Building the Kantorovich potential of three electrons on 8 sites of a kagome lattice

A finite lattice model has three electrons, at most two per site. Along two unit vectors at 60°, the sites are A (1,0), B (2,0), C (3,0), D (1,1), E (0,2), F (2,2), G (3,2), H (1,3):

  A B C
   D
  E   F G
     H

The Coulomb pair energy 36/r is rounded to w = 36, 21, 18, 14, 12, 10 at squared distances r² = 1, 3, 4, 7, 9, 12. A pair on one site has w = 110. The mean occupations are ρ = A 0.2, B 0.4, C 1.4, D 0.2, E 0.2, F 0.2, G 0.2, H 0.2. A plan is a mixture of configurations (lists of occupied sites) with these means, and V is the least mean repulsion of any plan. No quantum state with these occupations has less.

The pair energies are
    A   B   C   D   E   F   G   H
A 110  36  18  36  21  14  10  12
B     110  36  36  18  18  14  14
C         110  21  14  21  18  14
D             110  36  21  14  18
E                 110  18  12  21
F                     110  36  36
G                         110  21
H                             110

Given any potential u on the sites, call a configuration's repulsion minus its sum of u its net energy. If c is the lowest of the 112 net energies, averaging gives V ≥ c + Σ u_i ρ_i. Start from the Fermi–Amaldi potential, 2/3 of Σ_j w_ij ρ_j, rounded: u = A 53, B 81, C 126, D 61, E 47, F 56, G 48, H 46. The lowest is BCH, with c = 64 − 81 − 126 − 46 = −189, so V ≥ −189 + 271 = 82.

If every lowest configuration has at most k electrons in a set S, but ρ(S) > k, raising u on S by δ gains δ(ρ(S) − k), until a fuller configuration ties. Each step scans many sets for an S with a large gain. It lists the configurations that are lowest, then one that ties with them soonest and its present net energy.
1. S = C has ρ = 1.4 but gets 1 from BCH. CCD has 2 there, at 152 − 126 − 126 − 61 = −161, so δ = 28. Now u = (53, 81, 154, 61, 47, 56, 48, 46), c = −217, V ≥ 93.2.
2. S = ADEFGH has ρ = 1.2 but gets 1 from BCH, CCD, CCE. ACF has 2 there, at 53 − 53 − 154 − 56 = −210, so δ = 7. Now u = (60, 81, 154, 68, 54, 63, 55, 53), c = −224, V ≥ 94.6.
3. S = ABCG has ρ = 2.2 but gets 2 from ACF, BCH, CCD, CCE, CDG. ACG has 3 there, at 46 − 60 − 154 − 55 = −223, so δ = 1. Now u = (61, 82, 155, 68, 54, 63, 56, 53), c = −226, V ≥ 94.8.
4. S = BCFG has ρ = 2.2 but gets 2 from ACF, ACG, BCH, CCD, CCE, CDG. BCF has 3 there, at 75 − 82 − 155 − 63 = −225, so δ = 1. Now u = (61, 83, 156, 68, 54, 64, 57, 53), c = −228, V ≥ 95.

The lowest configurations can now be mixed into ρ, and such a plan attains the bound:
probability | configuration | repulsion | sum of u
0.2 | ACG | 18 + 10 + 18 = 46 | 274
0.2 | BCF | 36 + 18 + 21 = 75 | 303
0.2 | BCH | 36 + 14 + 14 = 64 | 292
0.2 | CCD | 110 + 21 + 21 = 152 | 380
0.2 | CCE | 110 + 14 + 14 = 138 | 366
Hence V = 0.2·46 + 0.2·75 + 0.2·64 + 0.2·152 + 0.2·138 = 95, which is 108.56 below the mean field, ½Σ_ij w_ij ρ_i ρ_j = 203.56. Relative to that 108.56, the gap was 12% initially, 1.7% after step 1, 0.37% after step 2 and 0.18% after step 3.

An error in the potential leaves the bound valid, at this price:
change | a lowest configuration | change in c | change in Σ u_i ρ_i | loss
u_C + 5 | CCD | −10 | 7 | 3
u_C − 5 | ACF | 5 | −7 | 2
u_A + 5 | ACF | −5 | 1 | 4
u_A − 5 | BCF | 0 | −1 | 1
u_E + 5 | CCE | −5 | 1 | 4
u_E − 5 | ACF | 0 | −1 | 1
u_G + 5 | ACG | −5 | 1 | 4
u_G − 5 | ACF | 0 | −1 | 1